Which solvable potential comes closest to the sech well in two dimensions?

In the continuum in two dimensions, H = −∇² + V(r) (ħ = 1, mass ½), with V(r) = −30 sech(r). With n radial nodes, bound the levels (n = 0, m = 0), (n = 0, |m| = 1), (n = 1, m = 0) and (n = 2, m = 0) by pointwise comparison with solvable potentials. Errors, in brackets, are relative to the binding energy.

Bounds are rounded outwards (lower ones down, upper ones up). Errors and the gap come from the printed numbers.

Let U be V plus the centrifugal term. If U − W ≥ c everywhere, min–max puts each level above c plus W's level, and U − W ≤ c puts it below. Each c is proved in interval arithmetic, for rounded parameters. Only some of the forms tried are listed. On each side the last is the best, leaving aside any that barely improves on a simpler one. Errors are measured from the middle of the node count's interval.

For n = 0, m = 0, U = −30 sech(r) − 0.25/r², and a validated node count gives −23.0314 < E < −23.0313.
- The Coulomb form, W = s(s − 1)/r² − b/r, has the level −b²/(2n + 2s)². With s = 0.5 and b = 1.35: W = −0.25/r² − 1.35/r and U − W ≥ −24.41, tightest at r ≈ 0.37. Adding −(1.35/1)² ≈ −1.82 gives E ≥ −26.3 (14%).
- The Pöschl–Teller form, W = α²s(s − 1)/sinh²(αr) − α²b(b + 1) sech²(αr), has the level −α²(b − s − 2n)² if b > s + 2n. With α = 0.77, s = 0.5 and b = 6.04: W = −0.148225/sinh²(0.77r) − 25.21105664 sech²(0.77r) and U − W ≥ −4.8464, tightest at r ≈ 0.77. Adding −(0.77·5.54)² ≈ −18.1970 gives E ≥ −23.044 (0.055%).
- From below, the search found no gain from moving s away from 0.5 in the Coulomb form.
- The oscillator form, W = s(s − 1)/r² + b²r², has the level b(4n + 2s + 1). With s = 0.5 and b = 3.45: W = −0.25/r² + 11.9025r² and U − W ≤ −29.571, tightest at r ≈ 0.54. Adding 3.45·2 ≈ 6.900 gives E ≤ −22.67 (1.6%).
- Pöschl–Teller, with α = 0.69, s = 0.5 and b = 7.45: W = −0.119025/sinh²(0.69r) − 29.97168525 sech²(0.69r) and U − W ≤ 0.0279, tightest at r ≈ 0.54. Adding −(0.69·6.95)² ≈ −22.9968 gives E ≤ −22.968 (0.28%).
- From above, the search found no gain from moving s away from 0.5 in the oscillator form.
The gap is 0.33%. This is how far the two best curves lie from U:
r | 0.078 | 0.22 | 0.46 | 0.78 | 1.2
probability inside r | 2% | 15% | 49% | 85% | 99%
Pöschl–Teller, below | 0.008 | 0.010 | 0.010 | 0.0001 | 0.093
Pöschl–Teller, above | 0.091 | 0.064 | 0.006 | 0.066 | 0.494

For n = 0, |m| = 1, U = −30 sech(r) + 0.75/r², and a validated node count gives −16.8454 < E < −16.8453.
- Coulomb, with s = 1.5 and b = 6.58: W = 0.75/r² − 6.58/r and U − W ≥ −14.52, tightest at r ≈ 0.68. Adding −(6.58/3)² ≈ −4.81 gives E ≥ −19.4 (15%).
- Pöschl–Teller, with α = 0.74, s = 1.49 and b = 6.44: W = 0.39980276/sinh²(0.74r) − 26.23748736 sech²(0.74r) and U − W ≥ −3.4504, tightest at r ≈ 1.1. Adding −(0.74·4.95)² ≈ −13.4176 gives E ≥ −16.868 (0.13%).
- Oscillator, with s = 1.5 and b = 3.02: W = 0.75/r² + 9.1204r² and U − W ≤ −28.265, tightest at r ≈ 0.82. Adding 3.02·4 ≈ 12.080 gives E ≤ −16.18 (3.9%).
- Pöschl–Teller, with α = 0.68, s = 1.5 and b = 7.52: W = 0.3468/sinh²(0.68r) − 29.62615296 sech²(0.68r) and U − W ≤ 0.022, tightest at r ≈ 0.73. Adding −(0.68·6.02)² ≈ −16.758 gives E ≤ −16.73 (0.68%).

For n = 1, m = 0, U = −30 sech(r) − 0.25/r², and a validated node count gives −12.0916 < E < −12.0915.
- Coulomb, with s = 0.5 and b = 6.59: W = −0.25/r² − 6.59/r and U − W ≥ −14.5, tightest at r ≈ 0.68. Adding −(6.59/3)² ≈ −4.83 gives E ≥ −19.4 (60%).
- Pöschl–Teller, with α = 0.73, s = 0.5 and b = 6.64: W = −0.133225/sinh²(0.73r) − 27.03380384 sech²(0.73r) and U − W ≥ −3.0107, tightest at r ≈ 0 and 1.4. Adding −(0.73·4.14)² ≈ −9.1337 gives E ≥ −12.145 (0.44%).
- Oscillator, with s = 0.5 and b = 2.58: W = −0.25/r² + 6.6564r² and U − W ≤ −26.03, tightest at r ≈ 1.1. Adding 2.58·6 ≈ 15.48 gives E ≤ −10.5 (13%).
- Pöschl–Teller, with α = 0.66, s = 0.5 and b = 7.72: W = −0.1089/sinh²(0.66r) − 29.32389504 sech²(0.66r) and U − W ≤ 0.042, tightest at r ≈ 0.97. Adding −(0.66·5.22)² ≈ −11.869 gives E ≤ −11.82 (2.2%).

For n = 2, m = 0, U = −30 sech(r) − 0.25/r², and a validated node count gives −5.084 < E < −5.083.
- Pöschl–Teller, with α = 0.69, s = 0.5 and b = 7.24: W = −0.119025/sinh²(0.69r) − 28.40298336 sech²(0.69r) and U − W ≥ −1.643, tightest at r ≈ 0 and 2.0. Adding −(0.69·2.74)² ≈ −3.574 gives E ≥ −5.22 (2.7%).
- Kratzer, with s = 3.29 and b = 32.2: W = 7.5341/r² − 32.2/r and U − W ≤ 6.89, tightest at r ≈ 0.55 and 3.0. Adding −(32.2/10.58)² ≈ −9.263 gives E ≤ −2.37 (53%).
- Pöschl–Teller, with α = 0.63, s = 0.5 and b = 7.91: W = −0.099225/sinh²(0.63r) − 27.97275789 sech²(0.63r) and U − W ≤ 0, tightest at r ≈ 1.4 and ∞. Adding −(0.63·3.41)² ≈ −4.615 gives E ≤ −4.61 (9.3%).

By these comparisons, the step from (n = 0, |m| = 1) up to (n = 1, m = 0) is between 4.58 and 5.05, which proves their order.